Raising a lower bound for paired electrons, a few operators at a time: 8 electrons in 8 orbitals of protonated hydrogen cyanide with its C–N–H4 angle at 75°

Protonated hydrogen cyanide (CH₂N⁺, SMILES C#[NH+]), with its C–N–H4 angle set to 75°. It lies in the xy plane. Bond lengths in Å: C–N 1.13; C–H3 1.07; N–H4 1.02. We keep 8 electrons in 8 localized RHF/cc-pVDZ orbitals, and freeze the other 6. Filled in the mean field: 1 = sp(N), 2 = σ(C–H3), 3 = σ(C–N–H4), 4 = πz(C–N). Empty: 5 = π*(C–N), 6 = πz*(C–N), 7 = σ*(N–H4), 8 = σ*(C–H3).

We keep only the states in which every orbital is empty or holds a pair (seniority zero), so that each orbital is a pseudospin. Let b_p remove the pair from orbital p, and n_p = b_p†b_p. Operators on different orbitals commute, b_p b_p = 0 and b_p b_p† = 1 − n_p. Then H = Σ ε_p n_p + Σ_(p<q) [V_pq n_p n_q + K_pq (b_p†b_q + b_q†b_p)], where ε is the energy of a pair, V the repulsion of two pairs and K the exchange integral. It is defined by these rounded values, in millihartree, and any others are zero.
ε1 = −7663, ε2 = −6969, ε3 = −8456, ε4 = −7745, ε5 = −6855, ε6 = −6955, ε7 = −5995, ε8 = −4710
V12 = 1060, V13 = 1978, V14 = 1925, V15 = 1648, V16 = 1915, V17 = 1917, V18 = 969, V23 = 1377, V24 = 1532, V25 = 1854, V26 = 1691, V27 = 1155, V28 = 2329, V34 = 1981, V35 = 1775, V36 = 1916, V37 = 2205, V38 = 1253, V45 = 1901, V46 = 1850, V47 = 1757, V48 = 1398, V56 = 1960, V57 = 1600, V58 = 1699, V67 = 1692, V68 = 1548, V78 = 1053
K12 = 2, K13 = 43, K14 = 38, K15 = 51, K16 = 55, K17 = 38, K18 = 4, K23 = 10, K24 = 18, K25 = 51, K26 = 41, K27 = 4, K28 = 150, K34 = 29, K35 = 93, K36 = 14, K37 = 136, K38 = 5, K45 = 15, K46 = 155, K47 = 13, K48 = 10, K56 = 21, K57 = 39, K58 = 26, K67 = 12, K68 = 20, K78 = 2

E₀ is the lowest energy of this H for 4 pairs. Leaving out states can only raise the energy, so a lower bound for this H is not one for the whole active space. ⟨H⟩ is linear in the moments, the expectation values of normal-ordered products. As H is real, we can take the state to be real, so that a product and its adjoint have the same moment. Minimizing ⟨H⟩ over all values of the moments that meet a chosen set of necessary conditions is a semidefinite program, and gives a lower bound (the moment or sum-of-squares hierarchy, or bootstrap).

The conditions that we impose are:
- Products of occupations have the moments of some probability distribution over determinants with 4 pairs. Any other moment has the box bounds ±0.5.
- The square O†O has ⟨O†O⟩ ≥ 0 for every real combination O of the operators in a chosen basis, so that their moment matrix ⟨A†B⟩ is positive semidefinite. The basis can hold products of b, b† and n on up to two orbitals. The matrix has a block for each change in the number of pairs: b (with nb), b† (with nb†), b†b (with 1, n and nn), bb and b†b†. A moment enters the program when it first appears in H or in a condition, so a larger basis can bring new unknowns. So we test a candidate on the known part of its matrix, leaving out the operators whose products with it are new moments.

This H is small enough to diagonalize, so we do that first. To make a trial state, we take the main kets of the exact lowest state, and optimize and round their amplitudes. This trial state, which we don't normalize, gives an upper bound. Its kets list the orbitals that hold a pair.
ψ = 500|1 2 3 4⟩ − 85|1 2 3 6⟩ − 39|1 3 4 8⟩ − 34|1 2 4 7⟩ − 26|1 2 4 5⟩ − 19|2 3 4 6⟩ − 17|2 3 4 5⟩ − 16|1 3 4 5⟩ − 10|1 3 4 6⟩ − 9|2 3 4 7⟩ + 7|1 3 6 8⟩ + 6|1 2 6 7⟩ − 5|1 2 3 5⟩ + 4|1 2 5 6⟩ + 3|1 3 5 6⟩ + 3|2 3 5 6⟩ − 3|1 2 3 7⟩ + 3|1 4 7 8⟩ − 2|1 2 4 6⟩ + 2|2 4 5 7⟩ + 2|2 3 6 7⟩ + 2|1 4 5 8⟩ + 2|3 4 6 8⟩ + |1 4 5 7⟩ + |2 4 6 7⟩ − |1 2 3 8⟩ + |3 4 5 8⟩
Its energy is U ≈ −21039.124, and its correlation energy, counted from its first ket, is 59. The orbitals hold 1.99, 1.99, 1.99, 1.94, 0.01, 0.06, 0.01 and 0.01 electrons. By the gap we mean U minus the lower bound, and by a gain or loss a rise or fall of the lower bound. We also use E₀ to judge our progress and decide when to stop.

We start with these operators in the basis:
Block b: b1, b2, b3, b4, b5, b6, b7, b8
Block b†: b1†, b2†, b3†, b4†, b5†, b6†, b7†, b8†
The bound is then −21042.071.

At each step we look for single operators or small groups that would rule out the current minimizer, and shortlist them, mainly by cheap estimates that use ψ. We try each candidate by solving again, and keep the one that raises the bound most per operator. Those that we show or work through are picked afterwards: the winner, and a sample that favours large gains and violations. Choices are made before rounding, and ties or very near ties are broken arbitrarily. Gains, losses and computed bounds follow from the rounded gaps, so a very small gain or loss shows as zero. Moments, matrix entries, weights and other diagnostics are each rounded from unrounded values, so they can disagree in the last digits, or show as zero when small. Numbers are computed in floating point unless they are called proved. Proved bounds are rounded outwards, and the windows between them come from the printed numbers, as do percentages. By the minimizer we mean the optimal moments, taken near their analytic centre if they aren't unique.

The dual solution is a certificate: it writes ⟨H⟩ as the bound plus nonnegative terms, such as weighted squares. A term's slack is its value in ψ, so the slacks add up to the gap and show where the bound, or ψ, falls short. In a tight certificate, an operator's square can therefore have a large weight only if the operator nearly annihilates ψ. A certificate's split into squares isn't unique, so squares that we quote in different places can come from different splits. If a square averages to −v at the minimizer, forcing it up to zero should raise the bound by about kv²/2, where k is its stiffness. A new operator often gains more than that, since it allows other squares too. One extra solve gives the stiffness of every square: 1/k = gᵀ(∇²Φ)⁻¹g, where g is the gradient of that average with respect to the independent moments, and Φ = −μ Σ log det is the interior-point solver's barrier, summed over the blocks and scalar inequalities, at the central path's point with μ = gap/200.

Step 1. The gap is 2.947. We try 22 candidates, and show 8.
Slack in each block or other part of the certificate, leaving out any that rounds to zero: determinants 2.03, b 0.11, b† 0.81.
The off-diagonal moments that lower the minimizer's energy most, relative to ψ, are ⟨b1†b5⟩ = −0.052 (−0.034 in ψ; coefficient 102 in ⟨H⟩, counting every term with this moment), ⟨b3†b5⟩ = −0.059 (−0.051 in ψ; coefficient 186 in ⟨H⟩) and ⟨b1†b6⟩ = −0.044 (−0.037 in ψ; coefficient 110 in ⟨H⟩).
add | lowest eigenvector of the enlarged matrix | eigenvalue −v | eigenvector's square in ψ | k | kv²/2 | gain
1, b4†b6 | b4†b6 + 0.2 | −0.0047 | 0.00083 | 91000 | 1.0 | 0.789
1, b4†b6, n6 | b4†b6 − 0.1 n6 + 0.2 | −0.0054 | 0.00003 | 97000 | 1.4 | 1.111
1, b4†b6, n1n6 | b4†b6 − 0.1 n1n6 + 0.2 | −0.0053 | 0.00008 | 98000 | 1.4 | 1.077
n4, b4†b6 | b4†b6 + 0.2 n4 | −0.0055 | 0.00006 | 93000 | 1.4 | 1.080
n3b5 | 0.7 b5 − 0.7 n3b5 + 0.04 b3 | −0.00069 | 0.000061 | 230000 | 0.055 | 0.078
n4b6 | 0.8 b6 − 0.6 n4b6 + 0.1 b4 | −0.0032 | 0.00013 | 240000 | 1.2 | 1.080
n5b3† | n5b3† + 0.2 b3† + 0.07 b5† | −0.0016 | 0.00033 | 37000 | 0.047 | 0.077
n6b4† | 0.8 n6b4† + 0.5 b4† + 0.2 b6† | −0.0087 | 0.00006 | 37000 | 1.4 | 1.111
We keep n6b4†. To see why n6b4† and b6† go together, note that n6b4†|1 2 3 6⟩ = b6†|1 2 3 4⟩. These kets have amplitudes −85 and 500 in ψ, so they cancel in n6b4† + 0.17 b6†. Its square averages to 0.00001 in ψ, against 0.028 for n6b4† alone. The new certificate has n6b4† in the square of n6b4† + 0.17 b6†, with weight 367, and its cross terms with n6b4† supply 124 of the coefficient 310 of ⟨b4†b6⟩ in ⟨H⟩.

Step 2. The gap is 1.836. We try 18 candidates, and show 7.
Terms with most slack, taking at most one from each block: the square of b2† + 0.54 b1† + 0.18 b3† + 0.08 b8† + … with weight 795 has 0.44; 718⟨n1n3n4n6⟩ has 0.27.
Off the diagonal, the energy is lowered most by ⟨b2†b6⟩ = −0.034 (−0.019 in ψ; coefficient 82 in ⟨H⟩), ⟨b1†b6⟩ = −0.044 (−0.037 in ψ; coefficient 110 in ⟨H⟩) and ⟨b2†b5⟩ = −0.039 (−0.032 in ψ; coefficient 102 in ⟨H⟩).
The minimizer has ⟨b1†b4⟩ = 0.0081 (0.0067 in ψ; coefficient 76 in ⟨H⟩) and ⟨n6⟩ = 0.0306 (0.0299 in ψ). For A = b4†b6† and B = b1†b6†,
⟨A†A⟩ = 1 − ⟨n4⟩ − ⟨n6⟩ + ⟨n4n6⟩ = 0.00021
⟨A†B⟩ = ⟨b1†b4⟩ − ⟨n6b1†b4⟩ = 0.00061, ⟨B†B⟩ = 1 − ⟨n1⟩ − ⟨n6⟩ + ⟨n1n6⟩ = 0.00082
So O = A − 0.6B has ⟨O†O⟩ = −0.00023, against 0.00014 in ψ.
Adding b1†b6† and b4†b6† would give the enlarged matrix the lowest eigenvalue −0.00017, whose eigenvector's square has stiffness 1400000, which suggests a gain of 0.020. They gain 0.015.
Other candidates:
add | eigenvector | −v | in ψ | k | kv²/2 | gain
n5b7 | 0.7 b7 − 0.6 n5b7 − 0.5 b5 | −0.00079 | 0.00074 | 560000 | 0.17 | 0.164
n6b4 | 0.7 b6 − 0.4 b5 − 0.4 b7 − 0.3 n6b4 + … | −0.00017 | 0.000093 | 46000 | 0.001 | 0.055
n7b5 | 0.7 b5 − 0.6 n7b5 − 0.5 b7 | −0.00062 | 0.00061 | 780000 | 0.15 | 0.141
n1b3†, n3b1† | 0.8 n3b1† − 0.5 n1b3† + 0.4 b1† − 0.2 b3† | −0.0034 | 0.0023 | 59000 | 0.34 | 0.227
n3b1† | 0.9 n3b1† − 0.4 b3† + 0.3 b1† | −0.0019 | 0.0020 | 140000 | 0.25 | 0.175
n6b1† | 0.8 b4† − 0.4 b1† + 0.4 n6b1† + 0.1 b6† + … | −0.00013 | 0.000077 | 2500000 | 0.021 | 0.015
We keep n3b1†. The new certificate has n3b1† in the square of n3b1† − 0.45 b3†, with weight 116.

Step 3. The gap is 1.661. We try 21 candidates, and show 7.
Slack by part: determinants 0.88, b 0.05, b† 0.73.
The minimizer has ⟨n3b1†b6⟩ = −0.001 (−0.04 in ψ; coefficient 0 in ⟨H⟩), ⟨n1⟩ = 0.996, ⟨n6⟩ = 0.031, ⟨n1n3⟩ = 0.991 and ⟨b1†b6⟩ = −0.044. For O = b1 − n3b1 + 0.9 b6,
⟨O†O⟩ = ⟨n1⟩ + ⟨n1n3⟩ + 0.81⟨n6⟩ − 2⟨n1n3⟩ + 1.8⟨b1†b6⟩ − 1.8⟨n3b1†b6⟩ = 0.996 + 0.991 + 0.025 − 1.982 − 0.079 + 0.002 = −0.047, against 0.031 in ψ.
Adding n3b1 would give eigenvalue −0.029 and stiffness 2700, so we expect 1.1. It gains 0.230.
Other candidates:
add | eigenvector | −v | in ψ | k | kv²/2 | gain
b3†b1, b3†b6 | 0.7 b3†b6 + 0.7 b3†b1 | −0.039 | 0.0035 | 740 | 0.56 | 0.154
n2b1† | 0.9 n2b1† − 0.4 b2† + 0.2 b1† + … | −0.0012 | 0.0032 | 96000 | 0.069 | 0.038
n3b5† | 0.7 b1† + 0.5 b5† − 0.5 n3b5† − 0.1 b3† + … | −0.0067 | 0.0016 | 740 | 0.017 | 0.016
n3b6† | 0.7 b1† + 0.5 b6† − 0.5 n3b6† − 0.06 b3† + … | −0.028 | 0.0023 | 1600 | 0.63 | 0.185
n3b7† | 0.7 b1† + 0.5 n3b7† − 0.5 b7† − 0.1 b3† + … | −0.0059 | 0.0016 | 1300 | 0.023 | 0.022
b1†b3†, b3†b6† | 0.7 b1†b3† + 0.7 b3†b6† | −0.040 | 0.0033 | 770 | 0.62 | 0.183
We keep n3b1.

Step 4. The gap is 1.431. We try 20 candidates, and show 9.
The minimizer has ⟨n1n7⟩ = 0.00502 (0.0046 in ψ), ⟨n1⟩ = 1.00, ⟨n7⟩ = 0.00508 and ⟨b1†b7⟩ = −0.020. For O = b7 − n1b7 + 0.02 b1,
⟨O†O⟩ = ⟨n7⟩ + ⟨n1n7⟩ + 0.0004⟨n1⟩ − 2⟨n1n7⟩ + 0.04⟨b1†b7⟩ = 0.00508 + 0.00502 + 0.00040 − 0.01004 − 0.00080 = −0.00034, against 0.000021 in ψ.
Adding n1b7 would bring in 6 new moments, and give eigenvalue −0.00018 and stiffness 2100000, so we expect 0.034. It gains 0.041.
Other candidates:
add | eigenvector | −v | in ψ | k | kv²/2 | gain
b1†b2, n1n3, n2n3 | 0.8 b1†b2 − 0.4 n1n3 + 0.4 n2n3 | −0.0014 | 0.0024 | 190000 | 0.19 | 0.097
n3b5 | 0.7 b5 − 0.7 n3b5 + 0.04 b3 + 0.03 n3b1 + … | −0.00028 | 0.000031 | 1100000 | 0.043 | 0.039
n6b4 | 0.8 b6 − 0.3 n6b4 − 0.3 b5 − 0.2 b7 + … | −0.00032 | 0.00029 | 110000 | 0.006 | 0.078
n1b2†, n2b1† | 0.9 n2b1† − 0.4 n1b2† + 0.2 b1† + 0.2 n3b1† + … | −0.0018 | 0.0041 | 72000 | 0.12 | 0.079
n2b1† | 0.9 n2b1† − 0.3 b2† + 0.1 b1† + 0.1 n3b1† | −0.0011 | 0.0034 | 140000 | 0.085 | 0.052
n6b1† | 0.8 b4† + 0.4 n6b1† − 0.3 b1† − 0.2 n3b1† + … | −0.00016 | 0.00012 | 1600000 | 0.020 | 0.016
n3b6† | 0.8 b1† − 0.5 n3b1† + 0.2 b6† − 0.2 n3b6† + … | −0.00020 | 0.00033 | 760000 | 0.015 | 0.009
b1b3, b3b7 | b3b7 + 0.02 b1b3 | −0.00042 | 0.000044 | 590000 | 0.052 | 0.049
We keep n6b4.

Step 5. The gap is 1.353. We try 18 candidates, and show 5.
Terms with most slack: 276⟨n1n3n4n5⟩ has 0.27; 694⟨n1n3n4n6⟩ has 0.27.
Off the diagonal, the energy is lowered most by ⟨b2†b6⟩ = −0.033 (−0.019 in ψ; coefficient 82 in ⟨H⟩), ⟨b2†b5⟩ = −0.040 (−0.032 in ψ; coefficient 102 in ⟨H⟩) and ⟨b3†b5⟩ = −0.0532 (−0.0513 in ψ; coefficient 186 in ⟨H⟩).
Gains from some candidates: n1b2† and n2b1† → 0.076; n1b2†, n2b1† and n3b2† → 0.120; n2b1† → 0.050; n7b1† → 0.049; b1b3 and b3b7 → 0.049.
A larger group can help where its members can't. So when progress is slow, we may also add many of a block's operators at once, and repeatedly drop those that the certificate needs least. Of the groups along the way that are small enough for one step (never over 14) and keep over 15% of the gain that the pruning starts with, we take the one that gains most per operator. Blocks that lack fewer than four operators are left out. A dash means that the operators added gain too little to be worth pruning, or that pruning left no such group. In blocks b†b, b and b† the pruning starts from only 40 of the missing operators.
block | missing operators | gain from all | group left by pruning | its gain | per operator
b†b | 93 | 1.265 | – | – | –
b | 54 | 1.253 | n1b2, n1b4, n1b5, n1b6, n3b5, n3b6, n4b6, n6b1 | 0.483 | 0.060
b† | 54 | 1.251 | n2b1†, n8b2† | 0.286 | 0.143
bb | 28 | 0.049 | – | – | –
b†b† | 28 | 0.015 | – | – | –
We keep n2b1† and n8b2†.

Step 6. The gap is 1.067. We try 29 candidates, and show 8.
Slack by part: determinants 0.52, b 0.19, b† 0.36.
(a) The minimizer has ⟨n3n7⟩ = 0 (0.0004 in ψ), ⟨n3b1†b7⟩ = −0.024 (−0.018 in ψ; coefficient 0 in ⟨H⟩) and ⟨n1n3⟩ = 0.99. For O = n3b7 + 0.02 n3b1,
⟨O†O⟩ = ⟨n3n7⟩ + 0.0004⟨n1n3⟩ + 0.04⟨n3b1†b7⟩ = 0.00000 + 0.00040 − 0.00096 = −0.00056, against 0.000042 in ψ.
Adding n3b7 would bring in 6 new moments, and give eigenvalue −0.00090 and stiffness 190000, so we expect 0.077. It gains 0.046.
(b) The minimizer has ⟨n2b1†b7⟩ = 0.011 (−0.018 in ψ; coefficient 0 in ⟨H⟩), ⟨n1⟩ = 1.00, ⟨n7⟩ = 0.005, ⟨n1n2⟩ = 0.990 and ⟨b1†b7⟩ = −0.024. For O = b7 + 0.7 b1 − 0.7 n2b1,
⟨O†O⟩ = ⟨n7⟩ + 0.49⟨n1⟩ + 0.49⟨n1n2⟩ + 1.4⟨b1†b7⟩ − 1.4⟨n2b1†b7⟩ − 0.98⟨n1n2⟩ = 0.005 + 0.490 + 0.485 − 0.034 − 0.015 − 0.970 = −0.039, against 0.0086 in ψ.
Adding n2b1 would give eigenvalue −0.031 and stiffness 1700, so we expect 0.82. It gains 0.255.
(c) The minimizer has ⟨n1⟩ = 0.996, ⟨n2⟩ = 0.992 and ⟨n2n7⟩ = 0.005. For O = b1†b2† + 0.9 b2†b7†,
⟨O†O⟩ = [1 − ⟨n1⟩ − ⟨n2⟩ + ⟨n1n2⟩] + 0.81[1 − ⟨n2⟩ − ⟨n7⟩ + ⟨n2n7⟩] + 1.8[⟨b1†b7⟩ − ⟨n2b1†b7⟩] = 0.002 + 0.006 − 0.063 = −0.055, against 0.0060 in ψ.
Adding b1†b2† and b2†b7† would give eigenvalue −0.030 and stiffness 700, so we expect 0.32. They gain 0.138.
Gains from other candidates: b2†b1 and b2†b7 → 0.153; n1b7†, n7b1† and n2b7† → 0.188; n7b1† → 0.094; n2b7† → 0.138; n8b6† → 0.024.
We keep n2b1.

Step 7. The gap is 0.812. We try 29 candidates, and show 12.
Terms with most slack: 530⟨n1n3n4n6⟩ has 0.20; the square of b2† + 0.6 b1† + 0.37 b3† − 0.25 n2b1† + … with weight 562 has 0.10.
(a) The minimizer has ⟨b2†b4⟩ = 0.0055 (0.0037 in ψ; coefficient 36 in ⟨H⟩) and ⟨n2n4⟩ = 0.970 (0.965 in ψ). For A = b4†, B = n6b4†, C = n4b2† and D = n8b2†,
⟨A†A⟩ = 1 − ⟨n4⟩ = 0.02788
⟨A†B⟩ = ⟨n6⟩ − ⟨n4n6⟩ = 0.02766, ⟨B†B⟩ = ⟨n6⟩ − ⟨n4n6⟩ = 0.02766
⟨A†C⟩ = ⟨b2†b4⟩ = 0.00553, ⟨B†C⟩ = ⟨n6b2†b4⟩ = 0.00479, ⟨C†C⟩ = ⟨n4⟩ − ⟨n2n4⟩ = 0.00247
⟨A†D⟩ = ⟨n8b2†b4⟩ = 0.00045, ⟨B†D⟩ = ⟨n6n8b2†b4⟩ = 0.00011, ⟨C†D⟩ = ⟨n4n8⟩ − ⟨n2n4n8⟩ = 0.00238, ⟨D†D⟩ = ⟨n8⟩ − ⟨n2n8⟩ = 0.0060
So O = A − 0.9B − 0.7C + 0.2D has ⟨O†O⟩ = −0.00029, against 0.0015 in ψ.
Adding n4b2† would bring in 7 new moments, and give eigenvalue −0.00032 and stiffness 450000, so we expect 0.023. It gains 0.044.
(b) The minimizer has ⟨n8b2†b6⟩ = −0.0007 (0.0000 in ψ; coefficient 0 in ⟨H⟩) and ⟨n6n8⟩ = 0.0034 (0.0002 in ψ). For A = n8b2†, B = n8b6† and C = b8†,
⟨A†A⟩ = ⟨n8⟩ − ⟨n2n8⟩ = 0.006020
⟨A†B⟩ = ⟨n8b2†b6⟩ = −0.00068, ⟨B†B⟩ = ⟨n8⟩ − ⟨n6n8⟩ = 0.0026
⟨A†C⟩ = ⟨b2†b8⟩ = −0.07713, ⟨B†C⟩ = ⟨b6†b8⟩ = 0.0030, ⟨C†C⟩ = 1 − ⟨n8⟩ = 0.9940
So O = A + 0.17B + 0.08C has ⟨O†O⟩ = −0.000034, against 0.00023 in ψ.
Adding n8b6† would bring in 7 new moments, and give eigenvalue −0.000042 and stiffness 6800, so we expect less than 0.001. It gains 0.000.
Gains from other candidates: n3 and b3†b5 → 0.018; b7†b1 and n3n7 → 0.032; n3b5 → 0.018; n3b7 → 0.032; n8b2 → 0.034; n6b1† → 0.015; n7b1† → 0.032; n2b4† → 0.004; n2b4†, n4b2† and n6b2† → 0.108; b1b3 and b3b7 → 0.032.
We keep n4b2†.

Step 8. The gap is 0.768. We try 29 candidates, and show 6.
Off the diagonal, the energy is lowered most by ⟨b2†b6⟩ = −0.027 (−0.019 in ψ; coefficient 82 in ⟨H⟩), ⟨b3†b5⟩ = −0.0537 (−0.0513 in ψ; coefficient 186 in ⟨H⟩) and ⟨b2†b5⟩ = −0.0347 (−0.0317 in ψ; coefficient 102 in ⟨H⟩).
add | eigenvector | −v | in ψ | k | kv²/2 | gain
b4†b2, b4†b5 | 0.8 b4†b5 + 0.6 b4†b2 | −0.035 | 0.010 | 220 | 0.13 | 0.091
n4b2 | 0.5 b5 + 0.5 b2 − 0.5 n4b2 + 0.4 b8 + … | −0.040 | 0.0060 | 260 | 0.21 | 0.152
n4b5† | 0.7 b2† + 0.5 b5† − 0.5 n4b5† − 0.07 n4b2† + … | −0.023 | 0.0087 | 430 | 0.11 | 0.071
n4b8† | 0.5 n8b2† + 0.5 b8† + 0.5 b2† − 0.5 n4b8† + … | −0.033 | 0.0060 | 94 | 0.051 | 0.091
n8b7† | 0.8 n8b2† + 0.4 n8b7† + 0.4 b2† + 0.09 b8† | −0.0014 | 0.0013 | 950 | 0.001 | 0.002
b2†b4†, b4†b5† | 0.8 b2†b4† + 0.6 b4†b5† | −0.032 | 0.010 | 220 | 0.11 | 0.071
We keep n4b2.

Step 9. The gap is 0.616. We try 30 candidates, and show 10.
add | eigenvector | −v | in ψ | k | kv²/2 | gain
b7†b1, n3n7 | n3n7 + 0.02 b7†b1 | −0.00039 | 0.000042 | 830000 | 0.063 | 0.028
n1b5 | 0.7 b5 − 0.7 n1b5 + 0.03 b1 + … | −0.00010 | 0.000006 | 600000 | 0.003 | 0.005
n3b7 | 0.9 n3b7 + 0.5 b7 + 0.03 b3 + … | −0.00061 | 0.000078 | 320000 | 0.060 | 0.028
n8b2 | 0.7 n8b2 + 0.5 b6 + 0.5 b5 − 0.1 n6b4 + … | −0.0013 | 0.00004 | 9900 | 0.008 | 0.042
n8b6 | 0.7 n8b6 + 0.7 b8 + 0.05 b2 + … | −0.000083 | 0.00010 | 98000 | <0.001 | 0.000
n7b1† | n7b1† + 0.1 n2b1† + 0.1 n3b1† − 0.1 b1† + … | −0.00035 | 0.000063 | 550000 | 0.034 | 0.028
n8b1† | 0.8 n8b1† − 0.5 n8b2† − 0.2 b2† + 0.07 n3b1† + … | −0.000045 | 0.000046 | 480000 | <0.001 | 0.001
n6b2† | 0.9 n6b2† − 0.2 n8b2† + 0.2 n4b2† − 0.1 b4† + … | −0.00064 | 0.00030 | 97000 | 0.020 | 0.015
n6b3† | 0.9 b4† + 0.2 n6b3† − 0.2 b3† + 0.1 b6† + … | −0.000031 | 0.000083 | 590000 | <0.001 | 0.000
b1b3, b3b7 | b3b7 + 0.02 b1b3 | −0.00039 | 0.000041 | 830000 | 0.063 | 0.028
We keep n8b2. The new certificate has n8b2 in the square of b8 − 0.4 n8b2 + 0.07 b2 − 0.05 b5 + …, with weight 1744.

Step 10. The gap is 0.574. We try 30 candidates, and show 6.
Slack by part: determinants 0.32, b 0.10, b† 0.15.
Terms with most slack: 430⟨n1n3n4n6⟩ has 0.16; the square of n8b2† − 0.79 b2† − 0.71 b3† − 0.7 b1† + … with weight 673 has 0.08.
add | eigenvector | −v | in ψ | k | kv²/2 | gain
b7†b1, n3n7 | n3n7 + 0.02 b7†b1 | −0.00039 | 0.000041 | 860000 | 0.065 | 0.028
n1b7 | 0.7 b7 − 0.7 n1b7 + … | −0.00016 | 0.000012 | 3000000 | 0.038 | 0.023
n3b7 | 0.9 n3b7 + 0.5 b7 + 0.03 b3 + 0.03 n3b1 | −0.00061 | 0.000078 | 330000 | 0.061 | 0.028
n7b1† | n7b1† + 0.1 n2b1† + 0.1 n3b1† − 0.07 b1† + … | −0.00038 | 0.000066 | 540000 | 0.039 | 0.028
n6b2† | 0.9 n6b2† − 0.3 n8b2† + 0.2 n4b2† − 0.1 b4† + … | −0.00072 | 0.00032 | 100000 | 0.026 | 0.017
b1b3, b3b7 | b3b7 + 0.02 b1b3 | −0.00039 | 0.000041 | 860000 | 0.065 | 0.028
We keep n3b7. Note that n3b7|2 3 4 7⟩ = n3b1|1 2 3 4⟩. These kets have amplitudes −9 and 500 in ψ, so they cancel in n3b7 + 0.018 n3b1. Its square averages to 0.000038 in ψ, against 0.00036 for n3b7 alone. The new certificate has n3b7 in the square of n3b7 + 0.019 n3b1, with weight 75.

Step 11. The gap is 0.546. We try 31 candidates, and show 8.
(a) The minimizer has ⟨n3b4†b7⟩ = 0.000 (−0.006 in ψ; coefficient 0 in ⟨H⟩) and ⟨b4†b7⟩ = −0.0079 (−0.0059 in ψ; coefficient 26 in ⟨H⟩). For A = b4†, B = b7†, C = n3b7† and D = b6†,
⟨A†A⟩ = 1 − ⟨n4⟩ = 0.0279
⟨A†B⟩ = ⟨b4†b7⟩ = −0.0079, ⟨B†B⟩ = 1 − ⟨n7⟩ = 0.995
⟨A†C⟩ = ⟨n3b4†b7⟩ = −0.0001, ⟨B†C⟩ = ⟨n3⟩ − ⟨n3n7⟩ = 0.9922, ⟨C†C⟩ = ⟨n3⟩ − ⟨n3n7⟩ = 0.992
⟨A†D⟩ = ⟨b4†b6⟩ = −0.164, ⟨B†D⟩ = ⟨b6†b7⟩ = 0.002, ⟨C†D⟩ = ⟨n3b6†b7⟩ = 0.001, ⟨D†D⟩ = 1 − ⟨n6⟩ = 0.97
So O = A + 0.6B − 0.6C + 0.2D has ⟨O†O⟩ = −0.0071, against 0.0020 in ψ.
Adding n3b7† would give eigenvalue −0.0046 and stiffness 900, so we expect 0.010. It gains 0.048.
(b) The minimizer has ⟨n1n5⟩ = 0.00467 (0.0038 in ψ), ⟨n1⟩ = 1.00, ⟨n5⟩ = 0.00522 and ⟨b1†b5⟩ = −0.034. For O = b5 − 0.9 n1b5 + 0.03 b1,
⟨O†O⟩ = ⟨n5⟩ + 0.81⟨n1n5⟩ + 0.0009⟨n1⟩ − 1.8⟨n1n5⟩ + 0.06⟨b1†b5⟩ = 0.00522 + 0.00378 + 0.00090 − 0.00841 − 0.00204 = −0.00055, against 0.000062 in ψ.
Adding n1b5 would bring in 10 new moments, and give eigenvalue −0.00032 and stiffness 650000, so we expect 0.033. It gains 0.017.
Gains from other candidates: n1 and b1†b5 → 0.017; b1†b5 and n3 → 0.017; b1†b5 and n1n3 → 0.017; n3b4 → 0.004; n6b2† → 0.016; b1b2 and b2b5 → 0.016.
We keep n3b7†. Note that b3†|1 2 4 7⟩ = n3b7†|1 2 3 4⟩. These kets have amplitudes −34 and 500 in ψ, so they cancel in b3† + 0.068 n3b7†. Its square averages to 0.0027 in ψ, against 0.0073 for b3† alone. The new certificate has n3b7† in the square of b3† + 0.13 n3b7† − 0.07 b7† − 0.06 n3b1† + …, with weight 1357.

Step 12. The gap is 0.498. We try 32 candidates, and show 6.
add | eigenvector | −v | in ψ | k | kv²/2 | gain
b1†b5, n2 | b1†b5 + 0.03 n2 | −0.00072 | 0.000013 | 190000 | 0.049 | 0.020
n1b5 | 0.7 b5 − 0.7 n1b5 + 0.03 b1 + … | −0.00038 | 0.000016 | 680000 | 0.049 | 0.021
n2b5 | n2b5 + 0.2 b5 + 0.03 n2b1 + … | −0.00092 | 0.0038 | 66000 | 0.028 | 0.019
n6b8 | n6b8 + 0.2 n6b4 + … | −0.000032 | 0.00016 | 1100000 | 0.001 | 0.001
n6b1† | 0.8 b4† + 0.5 n6b1† − 0.2 b1† − 0.2 n3b1† + … | −0.00021 | 0.00021 | 880000 | 0.019 | 0.029
b1b2, b2b5 | b2b5 + 0.03 b1b2 | −0.00077 | 0.0027 | 120000 | 0.036 | 0.019
We keep n6b1†.

In tables, O combines the new operators, and perhaps some already in the basis, so that its square has a negative average at the minimizer.

Steps 13 to 16, showing only what we keep:
step | gap | add | O | ⟨O†O⟩ | in ψ | gain
13 | 0.469 | n3b2† | n8b2† + 0.9 n3b1† − 0.6 n3b2† − 0.6 n4b2† + 0.02 n3b7† | −0.00058 | 0.00047 | 0.030
14 | 0.439 | n3b2 | b8 + 0.7 b2 − 0.7 n3b2 | −0.041 | 0.0088 | 0.087
15 | 0.352 | n6b2† | n6b2† + 0.03 b6† | −0.00041 | 0.00034 | 0.123
16 | 0.229 | n6b2 | b5 − 0.8 b7 + 0.7 b2 − 0.7 n6b2 − 0.66 n4b2 | −0.0036 | 0.0012 | 0.031

With 17 operators added, the bound is −21039.322 and the gap is 0.198. We stop here, because little is left to gain in this way.

Gains from completing one block: b†b → 0.110; b → 0.103; b† → 0.106; bb → 0.006; b†b† → 0.002.
Putting every allowed operator into the basis would leave a gap of 0.088.

To see which of the first 15 choices still matter, we take each out of the final basis in turn:
operators | gain when added | loss if removed now
n6b4† | 1.111 | 1.009
n3b1† | 0.175 | 0.414
n3b1 | 0.230 | 0.150
n6b4 | 0.078 | 0.038
n2b1†, n8b2† | 0.286 | 0.635
n2b1 | 0.255 | 0.291
n4b2† | 0.044 | 0.218
n4b2 | 0.152 | 0.076
n8b2 | 0.042 | 0.063
n3b7 | 0.028 | 0.108
n3b7† | 0.048 | 0.058
n6b1† | 0.029 | 0.021
n3b2† | 0.030 | 0.258
n3b2 | 0.087 | 0.149
n6b2† | 0.123 | 0.154

The sum-of-squares certificate for the conditions that we chose, rounded to rational numbers and verified in exact arithmetic, proves E₀ ≥ −21039.323. These are some of its main squares:
weight | operator | slack
1984 | n8b2† − 0.6 b2† − 0.2 b1† + 0.19 n2b1† + … | 0.017
1626 | b8 − 0.15 n8b2 + 0.08 b2 + … | 0.016
1440 | b3† + 0.13 n3b7† + 0.1 b2† − 0.09 n3b2† + … | 0.023
1092 | n6b4† − 0.38 b4† + 0.1 b6† − 0.09 n6b1† + … | 0.006
343 | b4† + 0.3 n6b1† + 0.19 b6† + 0.08 n6b2† + … | 0.008
137 | b6 − 0.33 n6b4 + 0.22 n8b2 + 0.17 b4 + … | 0.014
Note that b8|1 3 4 8⟩ = b2|1 2 3 4⟩. These kets have amplitudes −39 and 500 in ψ, so they cancel in b8 + 0.078 b2. Its square averages to 0.000011 in ψ, against 0.0061 for b8 alone.

With the trial state, we have proved −21039.323 ≤ E₀ ≤ −21039.124, a window of 0.199, or 0.34% of ψ's correlation energy. Our earlier diagonalization gave E₀ ≈ −21039.213, so the lower bound is off by 0.110 and the upper by 0.089.